Frustrating spins 1/2 on an 8-site fragment of the face-centred cubic lattice

All 8 sites have spin s = 1/2. H = Σ J Sᵢ·Sⱼ over 14 bonds:
J = 4 on 1–2, 1–3, 1–5, 2–4, 3–4, 4–5, 5–8, 6–8, 7–8
J = −1 on 2–6, 5–6, 5–7
J = x on 1–4, 2–5
As x rises from 0, bound the first point x* at which the ground state's total spin changes.

Bounds are rounded outwards (lower ones down, upper ones up), and the intercepts and slopes of the states' lines are rounded up.

Write H = A + xB. For x ≤ 0, Lieb–Mattis applies to the sublattices {1,4,8} and {2,3,5,6,7}, of spins 3×1/2 = 3/2 and 5×1/2 = 5/2, so S = 1. Let E be the lowest energy with S = 1, and F that of the other 4 sectors. Certified diagonalization (<0.1 s) gives, at x = 0:
S | multiplets | energy ≥ | slope ⟨B⟩ ≤
0 | 14 | −13.249 | 0.462
1 | 28 | −15.184 | 0.486
2 | 20 | −9.855 | 0.471
3 | 7 | −2.195 | 0.480
4 | 1 | 8.249 | 0.501

Split B into solvable pieces:
  S₁·S₄ ≥ −(1/2)×(1/2 + 1) = −0.75
  S₂·S₅ ≥ −(1/2)×(1/2 + 1) = −0.75
So B ≥ −0.75 − 0.75 = −1.5. By Weyl, F ≥ −13.249 − 1.5x while E's state at x = 0 gives E ≤ −15.183 + 0.486x, so x* ≥ 1.934/1.986 ≥ 0.973.

E and F are concave, so they lie above their chords and below their states' lines ⟨A⟩ + x⟨B⟩. The spin holds while one of E's lines is under F's chords, and has changed once one of F's lines is under E's chords.
x = 2: E ≥ −14.218 with line −15.175 + 0.48x, and F ≥ −12.368 (S = 0) with line −13.185 + 0.409x.
  [0, 2] is safe: at worst, at 2, −14.215 < −12.368.

So S = 1 for every x up to 2, and x* is larger, if it exists. Classical spins start to cant near 4.76. Further diagonalization finds a ground state with S = 1 at x = 3 and 5; S = 0 or 1 (tied to rounding) at x = 10.